Temple and Schur bounds for Fe₄ as a cubane

All 4 sites are Fe³⁺ (s = 5/2). H = Σ J Sᵢ·Sⱼ over 6 bonds (model values, cm⁻¹):
J = 50 on 1–4
J = 40 on 1–2, 1–3
J = 11 on 2–4
J = 10 on 2–3, 3–4
Bound E(S), the lowest energy of total spin S, and find the ground state's spin.

Bounds are rounded outwards (lower ones down, upper ones up), and the squared elements w and the terms of Schur's sum are rounded up. Errors and differences come from the printed numbers.

With S(…) summing spins, H is H₀ = 11 S₂·S₄ + 10 S(2,4)·S₃ + 40 S₁·S(2,3,4) plus V = 10 S₁·S₄. If S(2,4) and S(2,3,4) have spins a and b, H₀ has Kambe's levels ε = 0.5 a(a+1) − 15 b(b+1) + 20 S(S+1) − 315. Also 10 S₁·S₄ ≥ −10×(5/2)×(5/2 + 1) = −87.5.

By Weyl, a sector's nth level is at least its nth ε − 87.5; ρ is this bound for n = 2. Its first Kambe state has ⟨H⟩ = η ≥ E, where each bond of V adds J × projection factors × the dot product of the groups it joins. V's squared elements w to other states follow from 6j symbols, and only nonzero ones are listed. Temple gives E ≥ η − Σw/(ρ − η) if η < ρ. The Schur complement gives E ≥ L if L < ρ and Σ w/(ε − 87.5 − L) ≤ η − L.

S = 5, 21 multiplets: (a, b) = (5, 15/2) at ε = −656.25, (4, 13/2) at −436.25, (5, 13/2) at −431.25, (3, 11/2) at −245.25, …
  η = −656.25 + 10×(1/3)×(−85/4) = −8725/12, between −727.084 and −727.083, and ρ = −523.75.
  To (4, 13/2) at −436.25: w = 10²×50/21 < 238.1
  To (5, 13/2) at −431.25: w = 10²×50/63 < 79.37
  Temple: E ≥ −727.084 − 317.47/203.333 ≥ −728.65.
  Schur: L = −728.63 works, as 238.1/204.88 + 79.37/209.88 ≤ 1.163 + 0.379 = 1.542 ≤ 1.546.

S = 4, 24 multiplets: (a, b) = (4, 13/2) at ε = −636.25, (5, 13/2) at −631.25, (3, 11/2) at −445.25, (4, 11/2) at −441.25, …
  η = −636.25 + 10×(4/13)×(−75/4) = −36085/52, between −693.943 and −693.942, and ρ = −718.75.
  To (5, 13/2) at −631.25: w = 10²×1875/2704 < 69.35
  To (3, 11/2) at −445.25: w = 10²×1400/351 < 398.9
  To (4, 11/2) at −441.25: w = 10²×350/507 < 69.04
  To (5, 11/2) at −436.25: w = 10²×25/4563 < 0.5479
  Temple fails, as η ≥ ρ.
  Schur: L = −721.52 works, as 69.35/2.77 + 398.9/188.77 + 69.04/192.77 + 0.5479/197.77 ≤ 25.037 + 2.114 + 0.359 + 0.003 = 27.513 ≤ 27.577.

Diagonalization certifies −728.34139 ≤ E(5) ≤ −728.34138. Errors from that upper end, relative to η − E ≈ −727.083 + 728.34138 = 1.25838, with Schur and Ritz keeping the lowest Kambe states exactly:
  Weyl: ≥ −743.75 (1224%)
  Temple: ≥ −728.65 (25%)
  1 state: ≥ −728.63 (23%), ≤ −727.083 (100%)
  2 states: ≥ −728.393 (4.1%), ≤ −728.03 (25%)
  3 states: ≥ −728.3434 (0.16%), ≤ −728.330 (0.90%)
  5 states: ≥ −728.34146 (<0.01%), ≤ −728.34082 (0.045%)
Second-order perturbation theory, −727.083 − 238.1/220 − 79.37/225 ≈ −728.52, is too low by 14% of η − E.

For other spins Weyl gives E(3) ≥ −692.75 from (3, 11/2), E(2) ≥ −650.75 from (2, 9/2), E(1) ≥ −597.75 from (1, 7/2), and no less for the rest. So S = 5 is lowest, by between −721.52 + 728.34138 = 6.82138 and −693.942 + 728.34139 = 34.39939 cm⁻¹.